Temple's inequality for a quadratic-plus-sextic potential on the line

(a) A particle on the line has H = −d²/dx² + V with V = x⁶/10 + 9x² (ħ²/2m = 1). E₀ is its lowest energy. Enclose E₀ from the mean and variance of H in simple states, with a proved bound on the next level.
(b) As in (a), with V = 2x⁶ + 9x².

Bounds are rounded outwards (lower ones down, upper ones up), and energy variances are rounded up. Gaps and percentages come from the rounded numbers as printed.

(a) The ground state has no node, so work among even states. By symmetry all formulas are written for x > 0.

Let E₁ be the next level in this sector. The harmonic potential V₀ = 9x² has levels eₙ = 3(4n + 1). Since
  V − V₀ = x⁶/10 ≥ 0
min–max gives E₁ ≥ 15.

If E₁ ≥ ρ, then (H − E₀)(H − ρ) ≥ 0, so a state of mean energy η < ρ and variance σ² gives Temple's bounds η − σ²/(ρ − η) ≤ E₀ ≤ η. Take ρ = 15.

For ψ = φ = e^(−3x²/2), (H − 3)ψ = (x⁶/10)φ. Averaging over the normalized φ², ⟨xⁿ⁺²⟩/⟨xⁿ⟩ = (n + 1)/6, so ⟨x⁶⟩ = 5/72 and ⟨x¹²⟩ = 385/1728. Then
  (ψ, (H − 3)ψ) = ⟨x⁶/10⟩ = 1/144
  ‖(H − 3)ψ‖² = ⟨x¹²/100⟩ = 77/34560
so η = 3 + 1/144 = 433/144 and σ² = 77/34560 − (1/144)² = 113/51840. Thus E₀ ≥ 433/144 − (113/51840)/(15 − 433/144) > 3.006762.

So 3.006762 ≤ E₀ ≤ 3.006945, a gap of 0.0061% of the zero-point energy. Numerically (uncertified) E₀ ≈ 3.0068258. On the same scale the lower bound misses it by 0.0021%, and the upper by 0.0040%. Weinstein's η − σ, which is first order in σ, gives only E₀ ≥ 2.960256 for this state.

(b) The harmonic potential V₀ = 49x²/4 has levels eₙ = (7/2)(4n + 1). Since
  V − V₀ + 7/4 = 2x⁶ − 13x²/4 + 7/4 = (x² − 3/4)²(2x² + 3) + x²/8 + 1/16 ≥ 0
min–max gives E₁ ≥ 35/2 − 7/4 = 63/4.

Take ρ = 63/4.

For ψ = φ = e^(−7x²/4), (H − 7/2)ψ = (2x⁶ − 13x²/4)φ. Averaging over the normalized φ², ⟨xⁿ⁺²⟩/⟨xⁿ⟩ = (n + 1)/7, so ⟨x²⟩ = 1/7, ⟨x⁴⟩ = 3/49, ⟨x⁶⟩ = 15/343, ⟨x⁸⟩ = 15/343 and ⟨x¹²⟩ = 1485/16807. Then
  (ψ, (H − 7/2)ψ) = ⟨2x⁶ − 13x²/4⟩ = 30/343 − 13/28 = −517/1372
  ‖(H − 7/2)ψ‖² = ⟨4x¹² − 13x⁸ + 169x⁴/16⟩ = 5940/16807 − 195/343 + 507/784 = 116061/268912
so η = 7/2 − 517/1372 = 4285/1372 and σ² = 116061/268912 − (517/1372)² < 0.29. Thus E₀ ≥ 4285/1372 − 0.29/(63/4 − 4285/1372) > 3.1002.

So 3.1002 ≤ E₀ ≤ 3.1232, a gap of 0.74% of the zero-point energy. Numerically (uncertified) E₀ ≈ 3.11080. On the same scale the lower bound misses it by 0.34%, and the upper by 0.40%. Weinstein's η − σ, which is first order in σ, gives only E₀ ≥ 2.5846 for this state.